Is there a gap in a qubit chain with the moves 0111 ↔ 1110 and 1001 ↔ 1100?

Each site of an infinite chain has the states |0⟩, |1⟩, and H = Σhᵢ, where hᵢ acts on 4 consecutive sites as P₁ + P₂ + P₃, with orthogonal projectors on
P₁: |0111⟩ − |1110⟩
P₂: |1001⟩ − |1100⟩
P₃: the span of |0001⟩, |0110⟩, |1101⟩
Bound Δ, the infimum of the positive spectrum over all finite defects and domain walls between zero-energy states.

All bounds are rounded outwards (lower ones down, upper ones up). The percentage width comes from the printed bounds, as does the percentage after “at least”, which is rounded down.

The moves conserve the count N(1). Up to period 3, the repeating patterns on which no term acts are 0, 1 and 01.

Upper bounds. H maps a finite defect in such patterns only to other shapes and positions of it, and any positive level among these is at least Δ. A search of hundreds of defects for low levels gave these examples:
- …000 11 000… and …000 1001 000… form a closed class, which stays in place. On it 2H = [[5,−1], [−1,3]]. Here the lowest level is (4 − √2)/2 ≤ 1.293.
- …000 1 000… cannot move. On it H = 1.
- …0101 1 000… and …1010 01 000… form a closed class, which stays in place. On it 2H = [[3,−1], [−1,1]]. Here the lowest level is (2 − √2)/2 ≤ 0.292894.

On 5 sites, h₁+h₂ splits the strings on which it acts into connected classes:
00001 (and 7 more with this spectrum): 1
00111 01110 10011 11001 11100: [[1,−1,0,0,0], [−1,2,0,0,−1], [0,0,1,−1,0], [0,0,−1,2,−1], [0,−1,0,−1,2]]/2, characteristic polynomial x(4x² − 6x + 1)(4x² − 10x + 5), eigenvalues 0, (3 − √5)/4, (5 − √5)/4, (3 + √5)/4, (5 + √5)/4
01001 01100 (and 1 more with this spectrum): [[1,−1], [−1,3]]/2, characteristic polynomial 2x² − 4x + 1, eigenvalues (2 − √2)/2, (2 + √2)/2
01101: 2
10010 11000 (and 1 more with this spectrum): [[1,−1], [−1,1]]/2, eigenvalues 0, 1

On 7 sites, h₁+h₂+h₃+h₄ has these lowest classes:
the 13 strings connected to 0000111: eigenvalues 0.241, 0.329, 0.547, 0.754, …
the 11 strings connected to 0001111: eigenvalues 0.239, 0.637, 0.870, 1.05, …
0010010 0011000 (and 6 more with this spectrum): [[1,−1], [−1,3]]/2, characteristic polynomial 2x² − 4x + 1, eigenvalues (2 − √2)/2, (2 + √2)/2
the 11 strings connected to 0010111: eigenvalues 0.140, 0.259, 0.391, 0.841, …
the 9 strings connected to 0011111: characteristic polynomial (2x² − 5x + 1)(8x³ − 36x² + 46x − 17)(16x⁴ − 96x³ + 192x² − 144x + 31), eigenvalues (5 − √17)/4, 0.356, 0.662, 1.06, …
0100101 0110001: [[1,−1], [−1,5]]/2, characteristic polynomial x² − 3x + 1, eigenvalues (3 − √5)/2, (3 + √5)/2
0101111 0111101 1110101: [[1,−1,0], [−1,4,−1], [0,−1,3]]/2, characteristic polynomial 4x³ − 16x² + 17x − 4, eigenvalues 0.329, 1.26, 2.41
0111111 1110111 1111110: [[1,−1,0], [−1,4,−1], [0,−1,1]]/2, characteristic polynomial (2x − 1)(2x² − 5x + 1), eigenvalues (5 − √17)/4, 1/2, (5 + √17)/4
1010111 1011110 1111010: [[1,−1,0], [−1,2,−1], [0,−1,3]]/2, characteristic polynomial (x − 1)(4x² − 8x + 1), eigenvalues (2 − √3)/2, 1, (2 + √3)/2

Lower bounds. Let εₘ be the least nonzero level of m consecutive terms with open ends. Terms more than 3 apart commute, so their products are ≥ 0, and ‖h‖ ≤ 1. Squaring the block and adding its translates, as Knabe did, then gives Δ ≥ (mεₘ − 3²)/(m − 3), which no length below makes positive. More flexibly, a semidefinite program makes Σᵢⱼhᵢhⱼ/(m − |i − j|) − γΣhᵢ/m + Y⊗1 − 1⊗Y ≥ 0 on the block, where Y acts on the excited states of m − 1 terms, within each class of strings that they connect. Over all translates Y cancels and only distant products are missing, so H² ≥ γH and Δ ≥ γ.
m | largest matrix | εₘ ≥ | in the class of | unknowns in Y | γ | seconds
4 | 13 | 0.1339 | 1010111 | 110 | fails (≈ −0.56) | 0.04
5 | 25 | 0.1453 | 01010111 | 361 | 0.292893 | 0.3
6 | 39 | 0.1453 | 101010111 | – | not run | 0.05
7 | 65 | 0.1463 | 0101010111 | – | not run | 0.1
8 | 119 | 0.1463 | 10101010111 | – | not run | 0.2
9 | 236 | 0.1464 | 010101010111 | – | not run | 0.3

What mattered at m = 5. Each version of that inequality is limited by a worst block state (uncertified), whose products at distance 0, 1, … add up to about the best γ, in units of its energy. With Y = 0 it has ≈0, 24, 14, ≈0, 62% of its energy on successive terms, whereas Y forces equal shares.
version | % of its energy in the leading parts of h | products by distance | γ
Y = 0 | P₁: 86, P₃: 14 | 1.000, 0.322, −0.685, −0.972, ≈0 | none
no products beyond distance 3 | P₃: 62, P₁: 38 | 1.000, −0.296, −0.970, −0.296 | none
full | P₂: 50, P₃: 50 | 1.000, −0.707, ≈0, ≈0, ≈0 | 0.292893

So 0.292893 ≤ Δ ≤ 0.292894, a width of under 0.001% of the upper bound. The level ε₉ ≤ 0.1465, with ≈0, ≈0, <1, <1, 5, 2, 55, 19, 19% of its energy on successive terms, lies at least 49% below Δ: the ends put it inside the bulk gap.